Entropy of multiple bonds with restricted valence on the square lattice

Each edge of the infinite square lattice has a bond order from 0 to 3, and the four orders at a vertex must sum to 4. All such assignments have weight 1. Bound κ = lim Z^(1/N), where Z sums these weights on a rectangle of N vertices, with the outgoing edges free. The entropy per vertex is ln κ.

Bounds are rounded outwards (lower ones down, upper ones up). Gaps and percentages come from the printed numbers.

Let λₙ and μₙ be the growth factors of Z per row on an open strip and on a cylinder, with rows of n vertices. Building Z column by column instead uses a matrix S that is symmetric, because the weights are mirror symmetric. Rayleigh's principle for S, with half of a strip as trial vector, gives κ^(n−m) ≥ λₙ/λₘ for even m < n, and tr Sⁿ gives κⁿ ≤ μₙ for even n (Calkin–Wilf).

Each growth factor is the top eigenvalue of a transfer matrix T, in which a row stands for the n edges that lead to the next. Rows equivalent under spatial symmetry form one class. Entry (i, j) sums the weights of all rows of class j that can follow one of class i. Rows that are forbidden, or that nothing can follow, are left out.

With no vertices a row is one free edge, so λ₀ = 4.
Strip of 1, on 0, 1, 2, 3: T = [3 4 3 2; 4 3 2 1; 3 2 1 0; 2 1 0 0] has the characteristic factor x⁴ − 7x³ − 19x² + 2x + 2, so λ₁ ≈ 9.0682.
Strip of 2, on 00, 01, 02, 03, 11, 12, 13, 22, 23, 33: T = [3 6 4 2 4 6 4 3 4 2; 3 6 4 2 3 5 3 2 3 1; 2 4 3 2 2 3 2 1 1 0; 1 2 2 2 1 1 1 0 0 0; 4 6 4 2 3 4 2 2 2 1; 3 5 3 1 2 3 1 1 1 0; 2 3 2 1 1 1 1 0 0 0; 3 4 2 0 2 2 0 1 0 0; 2 3 1 0 1 1 0 0 0 0; 2 2 0 0 1 0 0 0 0 0] maps (40, 35, 23, 11, 35, 25, 14, 20, 12, 8) to (914, 800, 516, 252, 789, 566, 316, 446, 268, 185), so 446/20 ≤ λ₂ ≤ 185/8. Numerically, λ₂ ≈ 22.684.
Cylinder of 2, joined both ways round, on 00, 01, 02, 03, 11, 12, 13, 22, 23, 33: T = [3 0 0 0 4 0 0 3 0 2; 0 4 0 0 0 3 0 0 2 0; 0 0 3 0 0 0 2 0 0 0; 0 0 0 2 0 0 0 0 0 0; 4 0 0 0 3 0 0 2 0 1; 0 3 0 0 0 2 0 0 1 0; 0 0 2 0 0 0 1 0 0 0; 3 0 0 0 2 0 0 1 0 0; 0 2 0 0 0 1 0 0 0 0; 2 0 0 0 1 0 0 0 0 0] has the characteristic factor x⁴ − 7x³ − 19x² + 2x + 2, so μ₂ ≈ 9.0682.

Each eigenvalue lies between a Rayleigh quotient and the largest ratio (Tv)ᵢ/vᵢ of a positive vector (Collatz–Wielandt), and what follows uses those enclosures unrounded, or the exact values. The table takes the best m, and gives the least gap so far in ln κ over the entropy, Δ ≈ 0.93 per vertex. The time at n = 5 includes finding μ₅.
n | m | κ ≥ | κ ≤ | gap/Δ | time
1 | 0 | 2.2670 | – | – | <0.01 s
2 | 0 | 2.3813 | 3.0114 | 25% | <0.01 s
3 | 2 | 2.4903 | – | 20% | <0.01 s
4 | 2 | 2.4993 | 2.6158 | 4.9% | <0.01 s
5 | 4 | 2.5119 | – | 4.4% | 0.01 s
6 | 4 | 2.5136 | 2.5612 | 2.0% | 0.07 s
7 | 6 | 2.5172 | – | 1.9% | 0.09 s
8 | 6 | 2.5178 | 2.5441 | 1.1% | 3 s
9 | 8 | 2.5194 | – | 1.0% | 3 s

Parity matters here: μ₃^(1/3) = 2.450 is below κ.

Altogether 2.5194 ≤ κ ≤ 2.5441, so 0.9240 ≤ ln κ ≤ 0.9338. Averaging each vertex weight independently, like Pauling, gives κ ≈ 16 × 31/256 = 1.9375, whose logarithm lies 28% of Δ below the lower bound.